A waveguide of width 4 with one bulge

x | 0 | 2 | 4 | 6 | 10 | 11 | 13 | 14 | 18 | 21 | 25 | 27
ceiling | 4 | 3 | 2 | 2 | 2 | 2 | 1 | 2 | 3 | 5 | 3 | 0
floor | 0 | 1 | −1 | −1 | 0 | −2 | −2 | −2 | −1 | −1 | −3 | −4

Two hard walls run straight between these heights, and level beyond them. Bound the eigenvalues λₙ of −∇² below the continuum.

Bounds are rounded outwards (lower ones down, upper ones up), and all levels with the potential V are rounded down. Gaps and percentages come from the printed numbers.

The continuum's edge is π²/16 = 0.6168503. A cross-section of width w costs at least V = π²/w², so the lowest level of −f″ + Vf is a lower bound. Trial states f(x) times the local transverse ground state instead see W = V + (π²(a² + ab + b²)/3 + (a − b)²/4)/w², where a and b are the floor's and ceiling's slopes. So every level of −f″ + Wf is an upper bound (Born–Huang).

x | w | a, b | Ww²
0 to 2 | 4 to 2 | 1/2, −1/2 | 13π²/12 + 1/4 = 10.94
2 to 4 | 2 to 3 | −1, −1/2 | 19π²/12 + 1/16 = 15.69
4 to 6 | 3 | 0, 0 | π² = 9.870
6 to 10 | 3 to 2 | 1/4, 0 | 49π²/48 + 1/64 = 10.09
10 to 11 | 2 to 4 | −2, 0 | 7π²/3 + 1 = 24.03
11 to 13 | 4 to 3 | 0, −1/2 | 13π²/12 + 1/16 = 10.75
13 to 14 | 3 to 4 | 0, 1 | 4π²/3 + 1/4 = 13.41
14 to 18 | 4 | 1/4, 1/4 | 17π²/16 = 10.49
18 to 21 | 4 to 6 | 0, 2/3 | 31π²/27 + 1/9 = 11.44
21 to 25 | 6 | −1/2, −1/2 | 5π²/4 = 12.34
25 to 27 | 6 to 4 | −1/2, −3/2 | 25π²/12 + 1/4 = 20.81

At the energy edge − κ², the solution that decays on the left starts with f′/f = κ. By Sturm, a level lies lower exactly if f has a node or ends with f′/f < −κ. In unit steps, integrate with each step's least V at κ = 0.52, and with its largest W at κ = 0.36. The integration carries unrounded values.

to x | w there | least V | f′/f | largest W | f′/f
1 | 3 | 0.617 | 0.520 | 1.216 | 0.736
2 | 2 | 1.097 | 0.793 | 2.736 | 1.449
3 | 5/2 | 1.579 | 1.071 | 3.922 | 1.842
4 | 3 | 1.097 | 0.899 | 2.510 | 1.444
5 | 3 | 1.097 | 0.872 | 1.097 | 0.885
6 | 3 | 1.097 | 0.867 | 1.097 | 0.801
7 | 11/4 | 1.097 | 0.866 | 1.334 | 0.900
8 | 5/2 | 1.305 | 0.962 | 1.615 | 1.041
9 | 9/4 | 1.579 | 1.093 | 1.993 | 1.210
10 | 2 | 1.950 | 1.251 | 2.523 | 1.413
11 | 4 | 0.617 | 0.698 | 6.007 | 2.339
12 | 7/2 | 0.617 | 0.577 | 0.878 | 0.873
13 | 3 | 0.806 | 0.650 | 1.195 | 0.847
14 | 4 | 0.617 | 0.563 | 1.490 | 0.979
15 | 4 | 0.617 | 0.535 | 0.655 | 0.591
16 | 4 | 0.617 | 0.525 | 0.655 | 0.481
17 | 4 | 0.617 | 0.522 | 0.655 | 0.440
18 | 4 | 0.617 | 0.521 | 0.655 | 0.423
19 | 14/3 | 0.453 | 0.415 | 0.715 | 0.456
20 | 16/3 | 0.347 | 0.294 | 0.525 | 0.340
21 | 6 | 0.274 | 0.169 | 0.402 | 0.187
22 | 6 | 0.274 | 0.081 | 0.343 | 0.029
23 | 6 | 0.274 | 0.006 | 0.343 | −0.119
24 | 6 | 0.274 | −0.068 | 0.343 | −0.309
25 | 6 | 0.274 | −0.152 | 0.343 | −0.684
26 | 5 | 0.274 | −0.268 | 0.832 | −0.968
27 | 4 | 0.395 | −0.299 | 1.301 | −1.397

The first ends above −0.52 with no node, so no level is below 0.3464. The second ends below −0.36, so λ₁ ≤ 0.4873. These and finer steps give these levels, where with V only the first is a bound:

step | levels with V | with W
1 | 0.3543, 0.5493 | 0.4850
1/4 | 0.3655, 0.5737 | 0.4655
1/32 | 0.3692, 0.5813 | 0.4605

Cutting off a lead 1.5 widths down with a Robin wall of coefficient κ leaves a tail that costs at least its threshold minus κ². So λₙ is at least the smaller of that and the cut region's n-th level, which finite elements bound by Lehmann–Goerisch. The same functions, with tails that decay at the rate κ, give upper bounds. Binding is the edge minus the upper bound.

n | κ | lower | upper | binding/edge | gap/binding
1 | 0.4202 | 0.440201 | 0.440203 | 28.6% | 0.0011%

Neumann cuts at x = 0 and 27 leave level 2 at or above 0.6562, so exactly one level lies below the edge. Of the binding energy of λ₁, in steps of 1/32, V gives 140%, and W gives 89%. The stepped V also has one spurious level.